Bosons with attraction between neighbours on the ABAB chain at filling 1

Each site of the infinite ABAB chain (sites of two types alternate) holds any number of bosons, n = b†b. An A site (1/2 of all) has 2 neighbours, and a B site has 2 neighbours.
H = −Σ_⟨ij⟩ K_ij − (1/3) Σ_⟨ij⟩ n_i n_j + Σ u_i, with K_ij = b_i†b_j + h.c. and u = (5/2)n(n − 1), to which B sites add 3n.
Bound e, the lowest energy per site at mean density ⟨n⟩ = 1.

Bounds and percentage ranges are rounded outwards (lower ends down, upper ends up), and the tail's coefficients down. Gaps and other percentages come from the printed numbers.

Anderson's bound writes H as a sum of overlapping cluster Hamiltonians h, each at least its lowest level. A chemical potential handles the density: replacing u by v = u − n shifts e by −1. Each h conserves N = Σ n, so small N can be diagonalized (levels at or near the minimum are rounded down, to certified floors). For the tail of large N, h is bounded by a sum of one-site floors, since ±K_ij ≤ n_i + n_j, and 2n_i n_j ≤ n_i² + n_j².
A bond, from A to B, has h = −K₁₂ − (1/3)n₁n₂ + ½v₁ + ½v₂. On |0, 2⟩, |1, 1⟩, |2, 0⟩ it is [9/2, −√2, 0; −√2, 1/6, −√2; 0, −√2, 3/2]. For N = 0…3 the lowest levels are 0, −1.0001, −0.998, 0.014. For whole n the floor is (13/12)n² − 2.75n ≥ 2n − 31/6 on A and (13/12)n² − 1.25n ≥ 2n − 13/6 on B, so h ≥ 2N − 22/3, which is at least 0.6666 from N = 4 on. So e ≥ 1 − 1.0001 ≥ −0.001.

For the star of bonds around an A site, let h be 0.69u − 1.45n at the centre, plus the mean of 0.5u − 0.69n − 1.18K − 0.32n n_centre over its 2 neighbours. For N = 0…5 the lowest levels are 0, −1.77, −2.1282, −2.126, −1.629, −0.655. For whole n the floor is 1.565n² − 4.355n ≥ 1.2n − 4.85 on the centre and 0.545n² − 0.81n ≥ 1.2n − 1.84 on each of 2 tips, so h ≥ 1.2N − 8.53, which is at least −1.33 from N = 6 on.
For the star of bonds around a B site, let h be 0.5u − 1.32n at the centre, plus the mean of 0.31u − 0.56n − 0.82K − (26/75)n n_centre over its 2 neighbours. For N = 0…7 the lowest levels are 0, −0.674, −1.201, −1.5259, −1.519, −1.26, −0.693, 0.148. For whole n the floor is (323/300)n² − 1.89n ≥ 1.2n − 151/75 on the centre and 0.30083n² − 1.0775n ≥ 1.2n − 4.29672 on each of 2 tips, so h ≥ 1.2N − 10.607, which is at least −1.007 from N = 8 on.
The stars add up to H with u replaced by u − 2.01n, so e ≥ 2.01 + 1/2 × (−2.1282) + 1/2 × (−1.5259) ≥ 0.182.

Trial states bound e from above. The best Gutzwiller product of one-site states that was found has probabilities P(0), P(1), … ≈ 0.071, 0.647, 0.265, 0.017, <0.001, … with |⟨b⟩| = 0.92 on A, and 0.323, 0.585, 0.089, 0.003, <0.001, … with |⟨b⟩| = 0.79 on B. From its unrounded amplitudes, on-site energy 2.1959, neighbours' interaction −0.316 and hopping −1.4468 give e ≤ 0.434. Products of clusters of 2 sites, holding 1/2 of the bonds, give 0.389. Matrix-product states of bond dimension 2, 4, 8 and 12 give 0.329, 0.299, 0.295 and 0.295.

In the table, a cluster's bonds first have equal weights within a class, each with its share of its ends. Then each u, n, K_ij and n_i n_j gets its own weight. The chemical potential is optimized for every entry. Sectors up to the listed N are certified one by one, on symmetric states, which hold the lowest level by Perron–Frobenius. An asterisk means that the tail's floor is reached, so a higher N could do better. Gaps from the reweighted bounds to 0.295 are relative to T = 1.48, the size of the hopping energy in the matrix-product state.
clusters | sites | N ≤ | states in the largest sector | e ≥ (equal) | e ≥ (reweighted) | gap | seconds
bonds | 2 | 24 | 25 | 0.002 | 0.002 | 20% | 0.1
stars | 3, 3 | 7 | 20 | 0.153 | 0.184 | 7.5% | 0.2
4 consecutive sites | 4 | 10 | 286 | 0.197 | 0.216 | 5.3% | 0.8
5 consecutive sites | 5, 5 | 16 | 2445 | 0.224 | 0.251 | 3.0% | 3
6 consecutive sites | 6 | 18 | 33649 | 0.237 | 0.259 | 2.4% | 40
7 consecutive sites | 7, 7 | 17 | 50556 | 0.247 | 0.271* | 1.6% | 46

For the 7 consecutive sites, leaving the weights of n, of u or of the bonds unoptimized gives 0.263, 0.260 or 0.256. With all weights free, also making equivalent sites agree on every P(n) up to n = 4 adds nothing visible. Thus 0.271 ≤ e ≤ 0.295, and the Gutzwiller bound is too high by 9.3% to 12% of T.

With the hopping scaled by s, using reweighted 5 consecutive sites:
s | e ≥ | Gutzwiller e ≤ | its largest |⟨b⟩|
1/4 | 1.099 | 1.167 | 0
1/2 | 0.905 (limited by the tail) | 1.048 | 0.71
3/4 | 0.610 | 0.774 | 0.85
5/4 | −0.145 | 0.056 | 0.96
3/2 | −0.564 | −0.346 | 0.98
2 | −1.442 | −1.199 | 1.01
As e is concave in s, the true hopping energy at s = 1 is at least (−0.564 − 0.295)/0.5 = −1.718 and at most (0.295 − 0.61)/0.25 = −1.26.